Handy–Bessis bounds for the potential x⁴ − x² on x > 0

A particle is held in x > 0 by a hard wall, where ψ = 0. It has H = p² + V, with V = x⁴ − x² and ħ = 2m = 1. Bound the lowest level, E₀.

Bounds, including derived ones, are rounded outwards (lower ones down, upper ones up). Widths come from the printed numbers.

The lowest state has no node, so μₜ = ∫xᵗψ dx are the moments of a positive measure. For a test function h, (H − E)h = R with
  R = −h″ + (x⁴ − x² − E)h.
At E = E₀, ∫Rψ dx = −σh(0), where σ = |ψ′| at x = 0. Taking h = xᵗ gives
  μₜ₊₄ − μₜ₊₂ − Eμₜ − t(t − 1)μₜ₋₂ + σδₜ₀ = 0
With μ₀ = 1, in terms of E, μ₁, μ₂, μ₃ and μ₄,
  σ = E + μ₂ − μ₄
  μ₅ = Eμ₁ + μ₃
  μ₆ = 2 + Eμ₂ + μ₄
  μ₇ = 6μ₁ + Eμ₁ + μ₃ + Eμ₃

Their Hankel matrix must be positive, also when weighted by x. For instance,
  μ₃μ₅ − μ₄² = Eμ₁μ₃ + μ₃² − μ₄² ≥ 0
  μ₄μ₆ − μ₅² = 2μ₄ − E²μ₁² − 2Eμ₁μ₃ + Eμ₂μ₄ − μ₃² + μ₄² ≥ 0
Where that fails, some h has R > 0 and is not negative at a wall, which the integral above forbids at E₀. At E = 2,
  h = x⁴ − 2x³ − 5x² + 10.7x + 0.2
  h″ = 12x² − 12x − 10
  R = x⁸ − 2x⁷ − 6x⁶ + 12.7x⁵ + 3.2x⁴ − 6.7x³ − 2.2x² − 9.4x + 9.6
R is positive for x > 0, with minimum 0.20 at x ≈ 0.990. As h > 0 too, the local energy E + R/h exceeds E, and E₀ > 2 (Barta).
At E = 3.1,
  h = x⁶ − 4x⁵ − 2x⁴ + 21.4x³ − 9.26x² − 19.6x + 0.01
  h″ = 30x⁴ − 80x³ − 24x² + 128.4x − 18.52
  R = x¹⁰ − 4x⁹ − 3x⁸ + 25.4x⁷ − 10.36x⁶ − 28.6x⁵ − 14.53x⁴ + 33.26x³ + 52.696x² − 67.64x + 18.489
R is positive for x > 0, with minimum 0.044 at x ≈ 0.563. Here h(0) = 0.01, and h changes sign at x ≈ 5.10×10⁻⁴ and 2.15. Kept only where h < 0, so that hR < 0, the test function is a trial state of energy below E, so E₀ < 3.1.
The table has the best bounds found as more moments are used, each with an exactly checked h. Diagonalization guides the search for E. The interval's width is relative to the first excitation energy, E₁ − E₀ ≈ 7.20.

moments up to | matrix size | E₀ | width | seconds
x⁴ | 3 | ≥ −0.3 | — | 0.03
x⁶ | 4 | ≥ −0.3 | — | 0.04
x⁸ | 5 | ≥ 2.2 | — | 0.04
x¹⁰ | 6 | [2.3, 3.04] | 0.10 | 0.06
x¹² | 7 | [2.791, 3.00] | 0.029 | 0.06
x¹⁴ | 8 | [2.802, 2.846] | 0.0061 | 0.06
x¹⁶ | 9 | [2.8321, 2.842] | 0.0014 | 0.06
x²⁰ | 11 | [2.83443, 2.83478] | 4.9×10⁻⁵ | 0.09
x²⁴ | 13 | [2.8345319, 2.834545] | 1.8×10⁻⁶ | 0.1
x²⁸ | 15 | [2.83453605, 2.83453645] | 5.6×10⁻⁸ | 0.2

With moments up to x¹⁰: without the matrix weighted by x, only E₀ ≥ 0.3 is found. Any positive factor may multiply both the measure and the test function, which changes the recursion. With moments up to x¹⁰, and factors scaled to the diagonalized state's size:

factor | E₀ | width
exp(−0.6x) | [2.50, 3.10] | 0.083
exp(−1.6x) | [2.69, 3.7] | 0.14
exp(−4x) | [2.35, 3.33] | 0.14
exp(−0.3x²) | [2.71, 3.02] | 0.043
exp(−0.7x²) | [2.785, 2.95] | 0.023
exp(−2x²) | [−9.0, 3.9] | 1.8

With the factor exp(−0.7x²),
  R = −h″ + 2.8xh′ + (x⁴ − 2.96x² + 1.4 − E)h
  μₜ₊₄ − 2.96μₜ₊₂ + [1.4(2t + 1) − E]μₜ − t(t − 1)μₜ₋₂ + σδₜ₀ = 0
At E = 2.76,
  h = x⁶ − 4.7x⁵ + 5x⁴ + 0.2x³ − 0.2x² + 11.3x + 0.02
  h′ = 6x⁵ − 23.5x⁴ + 20x³ + 0.6x² − 0.4x + 11.3
  h″ = 30x⁴ − 94x³ + 60x² + 1.2x − 0.4
  R = x¹⁰ − 4.7x⁹ + 2.04x⁸ + 14.112x⁷ + 0.44x⁶ − 48.7x⁵ + 19.812x⁴ + 61.96x³ − 60.9072x² + 15.072x + 0.3728
R is positive for x > 0, with minimum 0.044 at x ≈ 0.643. Also h > 0, so E₀ > 2.76.
At E = 3,
  h = x⁶ + 200x⁵ − 100x⁴ − 280x³ − 60x² − 1800x + 2
  h′ = 6x⁵ + 1000x⁴ − 400x³ − 840x² − 120x − 1800
  h″ = 30x⁴ + 4000x³ − 1200x² − 1680x − 120
  R = x¹⁰ + 200x⁹ − 102.96x⁸ − 872x⁷ + 251.2x⁶ + 1508.8x⁵ − 810.4x⁴ − 576x³ + 954.08x² − 480x + 116.8
R is positive for x > 0, with minimum 24 at x ≈ 1.49. Here h(0) = 2, and h changes sign at x ≈ 0.00111 and 2.13, so E₀ < 3.

moments up to | E₀ with this factor | width | seconds
x⁴ | ≥ −0.8 | — | 0.02
x⁶ | ≥ 1.3 | — | 0.2
x⁸ | [2.1, 3.01] | 0.13 | 0.03
x¹⁰ | [2.785, 2.95] | 0.023 | 0.04
x¹² | [2.825, 2.848] | 0.0032 | 0.04
x¹⁴ | [2.8317, 2.8357] | 5.6×10⁻⁴ | 0.05
x¹⁶ | [2.83442, 2.83503] | 8.5×10⁻⁵ | 0.07
x²⁰ | [2.8345343, 2.834548] | 1.9×10⁻⁶ | 0.1
x²⁴ | [2.83453611, 2.83453635] | 3.3×10⁻⁸ | 0.1

Let E* be the lowest level for V = x⁴ − 0.5x². With test functions exp(−0.7x²) h,
  R = −h″ + 2.8xh′ + (x⁴ − 2.46x² + 1.4 − E)h
  μₜ₊₄ − 2.46μₜ₊₂ + [1.4(2t + 1) − E]μₜ − t(t − 1)μₜ₋₂ + σδₜ₀ = 0
  σ = −1.4 + E + 2.46μ₂ − μ₄
  μ₅ = −4.2μ₁ + Eμ₁ + 2.46μ₃
  μ₆ = 2 − 7μ₂ + Eμ₂ + 2.46μ₄
At E = 3.29,
  h = x⁶ − 4.2x⁵ + 3x⁴ + 1.4x³ − 0.4x² + 15.4x + 0.01
  h′ = 6x⁵ − 21x⁴ + 12x³ + 4.2x² − 0.8x + 15.4
  h″ = 30x⁴ − 84x³ + 36x² + 8.4x − 0.8
  R = x¹⁰ − 4.2x⁹ + 0.54x⁸ + 11.732x⁷ + 7.13x⁶ − 38.906x⁵ − 1.076x⁴ + 55.23x³ − 37.5086x² + 5.614x + 0.7811
R is positive for x > 0, with minimum 0.017 at x ≈ 0.538. Also h > 0, so E* > 3.29.
At E = 3.5,
  h = x⁴ − 1.3x³ − 0.1x² − 4.5x + 0.01
  h′ = 4x³ − 3.9x² − 0.2x − 4.5
  h″ = 12x² − 7.8x − 0.2
  R = x⁸ − 1.3x⁷ − 2.56x⁶ − 1.302x⁵ + 9.356x⁴ + 2.88x³ − 12.3746x² + 4.65x + 0.179
R is positive for x > 0, with minimum 0.034 at x ≈ 0.713. Here h(0) = 0.01, and h changes sign at x ≈ 0.00222 and 2.24, so E* < 3.5.
Moments up to x²⁴ put E* in [3.33377929, 3.33377947], and E* − E₀ in [0.49924294, 0.49924336].